Ground-space overlaps and the gap of a 5-state chain with a matrix-product ground state

On an infinite chain with the states |0⟩, |1⟩, |2⟩, |3⟩, |4⟩, Ω has amplitudes ⋯A(s₁)A(s₂)⋯, where
A(0) = [[0,0,3], [−1,0,0], [0,1,0]]
A(1) = [[0,0,1], [2,0,0], [0,2,0]]
A(2) = [[0,3,0], [0,0,2], [−1,0,0]]
A(3) = [[2,0,0], [0,−1,0], [0,0,2]]
A(4) = [[0,2,0], [0,0,1], [3,0,0]]
In H = Σhᵢ, each h projects 2 adjacent sites on the kernel of their density matrix in Ω. Bound the bulk gap Δ.

All bounds are rounded outwards (lower ones down, upper ones up). Percentages come from the printed bounds.

The entries of A(s₁)A(s₂) give the 2-site states that occur in Ω:
(1,1): −3|02⟩ + 9|04⟩ − |12⟩ + 3|14⟩ − 3|20⟩ + 6|21⟩ + 4|33⟩ − 2|40⟩ + 4|41⟩
(1,2): 3|00⟩ + 6|01⟩ + |10⟩ + 2|11⟩ − 3|23⟩ + 6|32⟩ + 4|34⟩ − 2|43⟩
(1,3): 6|03⟩ + 2|13⟩ + 6|22⟩ + 3|24⟩ + 6|30⟩ + 2|31⟩ + 4|42⟩ + 2|44⟩
(2,1): −2|03⟩ + 4|13⟩ − 2|22⟩ + 6|24⟩ + |30⟩ − 2|31⟩ − |42⟩ + 3|44⟩
(2,2): −3|02⟩ − 2|04⟩ + 6|12⟩ + 4|14⟩ + 2|20⟩ + 4|21⟩ + |33⟩ + |40⟩ + 2|41⟩
(2,3): −3|00⟩ − |01⟩ + 6|10⟩ + 2|11⟩ + 4|23⟩ − 2|32⟩ − |34⟩ + 2|43⟩
(3,1): −|00⟩ + 2|01⟩ − 2|10⟩ + 4|11⟩ − 2|23⟩ − 2|32⟩ + 6|34⟩ + 6|43⟩
(3,2): −|03⟩ − 2|13⟩ − 3|22⟩ − 2|24⟩ + 2|30⟩ + 4|31⟩ + 9|42⟩ + 6|44⟩
(3,3): 2|02⟩ + |04⟩ + 4|12⟩ + 2|14⟩ − 3|20⟩ − |21⟩ + 4|33⟩ + 9|40⟩ + 3|41⟩
They span 9 of 25 dimensions. Products of length 2 span all 3×3 matrices and 3 sites have exactly 9 zero-energy states. So on any longer stretch those differ only by their end indices, and Ω is the infinite chain's only one.

Lower bounds. Let εₘ be the least nonzero level of m consecutive terms with open ends. Terms more than 1 apart commute, so their products are ≥ 0, and ‖h‖ ≤ 1. Squaring the block and adding its translates, as Knabe did, then gives Δ ≥ (mεₘ − 1)/(m − 1), which no length below makes positive. A semidefinite program also finds a γ for which H² − γH splits into positive m-term pieces and positive distant products, so Δ ≥ γ.
m | largest matrix | εₘ ≥ | unknowns in the program | γ | seconds
2 | 42 | 0.1838 | 51 | fails (≈ −0.30) | 0.07
3 | 209 | 0.1977 | 2301 | 0.142 | 7

The transfer map E(X) = ΣA(s)XA(s)ᵀ is [[4,13,10], [5,1,5], [10,5,4]] on X₁₁,X₂₂,X₃₃ and [[−2,8,−1], [3,−2,1], [3,5,4]] on X₁₂,X₂₃,X₃₁ (likewise transposed). From (x + 6)(x + 4)(x − 19)(x³ − 38x + 67)² = 0 its top eigenvalue is λ = 19, with left eigenvector L = diag(1, 1, 1) and right R = diag(49, 25, 41). The next in modulus is −6.907, so the correlation length is 0.988.

Inner products of n-site ground states are entries of Eⁿ, here block by block:
E²: [[181,115,145], [75,91,75], [105,155,141]]; [[25,−37,6], [−9,33,−1], [21,34,18]]
E³: [[2749,3193,2965], [1505,1441,1505], [2605,2225,2389]]; [[−143,304,−38], [114,−143,38], [114,190,85]]
They fix δ = ‖G_XY G_YZ − G_XYZ‖, where G projects on the zero-energy states of adjacent stretches X, Y, Z. Following Fannes, Nachtergaele and Werner, cover the chain by blocks XY of m terms, s = |X| = |Z| sites apart. Each is at least εₘ(1 − G), and those projectors add up to an operator with gap at least 1 − 2δ. Averaging over the s placements gives Δ ≥ (s/m)εₘ(1 − 2δ):
2+1+2 sites: δ ≤ 0.693, no bound
2+2+2 sites: δ ≤ 0.213, Δ ≥ (2/3)·0.1977·0.574 ≥ 0.0756
Nachtergaele's martingale method instead sorts an excitation by the leftmost site Z at which it leaves the ground space. If YZ has n sites and m terms, X is infinite and δ√n < 1, then Δ ≥ εₘ(1 − δ√n)²/m:
∞+2+1 sites: δ ≤ 0.228, δ√3 ≤ 0.395, Δ ≥ 0.1838·0.605²/2 ≥ 0.0336
∞+3+1 sites: δ ≤ 0.083, δ√4 ≤ 0.166, Δ ≥ 0.1977·0.834²/3 ≥ 0.0458

One site has density matrix [[443,75,0,0,0], [75,337,0,0,0], [0,0,438,0,85], [0,0,0,385,0], [0,0,85,0,582]]/2185. A single mode Σₓe^(ikx)(Oₓ − ⟨O⟩)Ω is orthogonal to Ω, so Δ is at most its energy f/S, where f and S are the Fourier sums over all x of ⟨O₀†HOₓ⟩ and of the connected Cₓ = ⟨O₀†Oₓ⟩. Cₓ and S come from unrounded values. The 9 best distinct bounds from the |s⟩⟨t|, with k the best multiple of π/2 or π/3 for each O:
O | ⟨O⟩ | C₀, C₁, C₂ | f | k | S | Δ ≤
|0⟩⟨0| | 0.203 | 0.162, −0.0256, 0.0105 | 0.202 − 0.0240 cos k | π | 0.245 | 0.923
|1⟩⟨4| | 0 | 582/2185, 0.0249, 0.0206 | 0.300 + 0.00458 cos k | 0 | 0.360 | 0.847
|2⟩⟨0| | 0 | 443/2185, 9/8303, 0.00513 | 0.2158 + 0.02319 cos k | π | 0.2162 | 0.891
|2⟩⟨3| | 0 | 77/437, −0.0140, 0.0130 | 0.2097 + 0.01191 cos k | π | 0.2442 | 0.810
|3⟩⟨2| | 0 | 438/2185, −0.0140, 0.0130 | 0.278 + 0.00428 cos k | π | 0.268 | 1.03
|4⟩⟨1| | 0 | 337/2185, 0.0249, 0.0206 | 0.1417 + 0.003317 cos k | 0 | 0.2474 | 0.587
|4⟩⟨2| | 17/437 | 0.199, −0.00758, 0.00183 | 0.234 + 0.0101 cos k | π | 0.219 | 1.03
|4⟩⟨3| | 0 | 77/437, 78/2185, 0.0133 | 0.1913 + 0.04971 cos k | 0 | 0.2805 | 0.860
|4⟩⟨4| | 0.266 | 0.195, −0.0347, 0.00770 | 0.23604 − 0.031425 cos k | π | 0.28479 | 0.940
Optimizing a plane wave of one tensor that replaces the A's on 1, 2, 3 sites (36, 180, 900 parameters, 5 s) gives Δ ≤ 0.190, 0.169, 0.168 at k = π.

So 0.142 ≤ Δ ≤ 0.168, a width of 15% of the upper bound. Overlapping blocks reach 45% of the upper bound, and the martingale method 27%.